The saturation field of the Hubbard model on a chain with four-rings and four sites per cell

Spin-½ electrons move on an infinite one-dimensional lattice with sites A, B, C and D in each cell. Each cell's bonds, with the far end's cell offset in brackets, are of two types:
  α: A–C, B–C, A–C(1), B–C(1)
  β: A–D, B–D
Coordination numbers are 3 for A and B, 4 for C, and 2 for D.

  H = −Σ_bonds t T_ij + Σ_sites U d_i,

with T_ij = Σ_σ (c†_iσ c_jσ + h.c.), n_i = n_i↑ + n_i↓ and d_i = n_i↑ n_i↓. Here t = 1 and U = 4. There is n = 1 electron per site. A field adds −ω times the total Sᶻ. What is the least ω = ω_c at which the state with all spins up is a ground state?

Bounds are rounded outwards (lower ones down, upper ones up), and Lanczos's values of Δ up. Percentages come from the printed bounds.

A lower bound on ω_c. The polarized state cannot hop, and is an eigenstate of H with energy 0 per site. If one flipped spin changes H by Δ, a dilute gas of them wins for ω < −Δ. Apply −2 S⁻_A − 2 S⁻_B + 3 S⁻_C + S⁻_D, summed over the cells R with phase exp(ikR) at k = 0. Lanczos's recursion from this state has the diagonal elements 0, 4, 17892/4475, ≈4.0121, ≈3.9531 and squared couplings 118/9, 8950/531, ≈5.8757, ≈14.881. Numbers marked ≈ are rounded from exact fractions, which the later steps use. Two vectors give Δ = 2 − √(4 + 118/9) ≤ −2.1365, and further ones −2.9222, −3.0362 and −3.0915.
A larger basis has every configuration, up to translation, that H reaches in a few steps from a flip within one site. With 160 of them, the lowest Δ is about −3.111 at k = 0, −3.075 at π/6, −2.966 at π/3, −2.791 at π/2, −2.560 at 2π/3, −2.294 at 5π/6 and −2.091 at π. At k = 0 the proved bounds are:
steps | configurations | ω_c is at least
1 | 16 | 2.1380
2 | 32 | 2.9230
3 | 48 | 3.0505
4 | 64 | 3.0938
6 | 96 | 3.1095
9 | 144 | 3.1113
12 | 192 | 3.1114
The flip can also fall apart. A hole at k = 0 changes H by at most −3.1622, and a distant down electron at k = 0 by at most 0.8378, so ω_c ≥ 2.3244, which is no better.

An upper bound. Spread the terms of one cell of H − ωSᶻ − μ Σ n_i over equivalent places in a cluster operator h, or in several (I, II, …). The whole is then a positive sum of symmetric copies of these, so if all spins up is lowest in each, it is an exact ground state. The table has the least ω for which this was proved, with each type of term's total shared equally and with the shares optimized. In equal sharing, each of several clusters counts once for every symmetric copy that it has per cell. The equivalent sites are A ~ B. Sites are named by position, so B1 is site B of cell 1.
row | sites | bonds | equal weights | optimized | excess over 3.1114 | seconds
(a) | A0 D0; A0 C0 | 1β; 1α | 5.212 | 4.522 | 45% | 0.1
(b) | A0 C0 D0 | 1α 1β | 4.347 | 4.347 | 40% | <0.1
(c) | A0 B0 C0 D0 | 2α 2β | 4.004 | 4.004 | 29% | <0.1
(d) | A0 C0 D0 C1 | 2α 1β | 3.837 | 3.837 | 23% | 0.1
(e) | A0 B0 C0 D0 C1 | 4α 2β | 3.650 | 3.650 | 17% | 0.2
(f) | A0 B0 C0 D0 A1 C1 | 5α 2β | 4.021 | 3.512 | 13% | 0.9
(g) | A0 B0 D0 A1 B1 C1 D1 | 4α 4β | 3.577 | 3.577 | 15% | 2
(h) | A0 B0 C0 D0 A1 B1 C1 | 6α 2β | 4.274 | 3.410 | 9.6% | 3

Row (a), with sites numbered from 1 as listed, has bonds β 12 in I and α 12 in II. At ω = 4.53 and μ = 2, take
  h on I = −2 T_12 − 0.454 d_1 + 4 d_2 + 0.227 n_1 − 2 n_2 − 2.337 Sᶻ_1 − 4.53 Sᶻ_2.
  h on II = −4 T_12 + 8.454 d_1 + 4 d_2 − 4.227 n_1 − 2 n_2 − 6.723 Sᶻ_1 − 4.53 Sᶻ_2.
All spins up has −5.2065 and −11.8535. With Sᶻ lower by ½, 1, 3/2, … the lowest levels exceed that by about 0.003, 0.006, 3.96, 6.87 on I; 1.60, 0.009, 7.51, 11.25 on II. So ω_c ≤ 4.53. The table's 4.522 has a separate certificate, not shown, with less rounded coefficients.

Row (b) has bonds α 12, β 13. At ω = 4.35 and μ = 2, take
  h = −4 T_12 − 2 T_13 + 8 d_1 + 4 d_2 + 4 d_3 − 4 n_1 − 2 n_2 − 2 n_3 − 8.7 Sᶻ_1 − 4.35 Sᶻ_2 − 4.35 Sᶻ_3.
All spins up has −16.7. The levels exceed that by about 1.33, 0.004, 3.52, 4.11, 12.66, 17.40. So ω_c ≤ 4.35. The table's 4.347 has a separate certificate.

Row (e) has bonds α 13 15 23 25, β 14 24. At ω = 3.65 and μ = 2, take
  h = −4(T_13 + T_15 + T_23 + T_25)/4 − 2(T_14 + T_24)/2 + 8(d_1 + d_2)/2 + 4(d_3 + d_5)/2 + 4 d_4 − 4(n_1 + n_2)/2 − 2(n_3 + n_5)/2 − 2 n_4 − 7.3(Sᶻ_1 + Sᶻ_2)/2 − 3.65(Sᶻ_3 + Sᶻ_5)/2 − 3.65 Sᶻ_4.
All spins up has −15.3. The levels exceed that by about 0.47, 0.0004, 1.37, 1.62, 4.26, 4.72, 7.77, 8.70, 12.30, 14.60. So ω_c ≤ 3.65.

Row (f) has bonds α 13 16 23 26 56, β 14 24. At ω = 3.52 and μ = 2, take
  h = −1.541(T_13 + T_23)/2 − 2.167(T_16 + T_26)/2 − 0.292 T_56 − 2(T_14 + T_24)/2 + 8.296(d_1 + d_2)/2 − 0.296 d_5 + 1.241 d_3 + 2.759 d_6 + 4 d_4 − 4.148(n_1 + n_2)/2 + 0.148 n_5 − 0.62 n_3 − 1.38 n_6 − 2 n_4 − 6.619(Sᶻ_1 + Sᶻ_2)/2 − 0.421 Sᶻ_5 − 1.355 Sᶻ_3 − 2.165 Sᶻ_6 − 3.52 Sᶻ_4.
All spins up has −15.04. The levels exceed that by about 0.003, 0.005, 0.10, 0.43, 1.52, 2.02, 4.43, 4.97, 7.83, 8.58, 12.02, 14.08. So ω_c ≤ 3.52. The table's 3.512 has a separate certificate.

Row (h) is best, and equal weights reach only 3.577. Result: 3.1114 ≤ ω_c ≤ 3.41. So no larger complex can lie more than 0.2986 per flip below the best of the trial states. The upper bound comes from row (h), by a separate certificate that is not shown.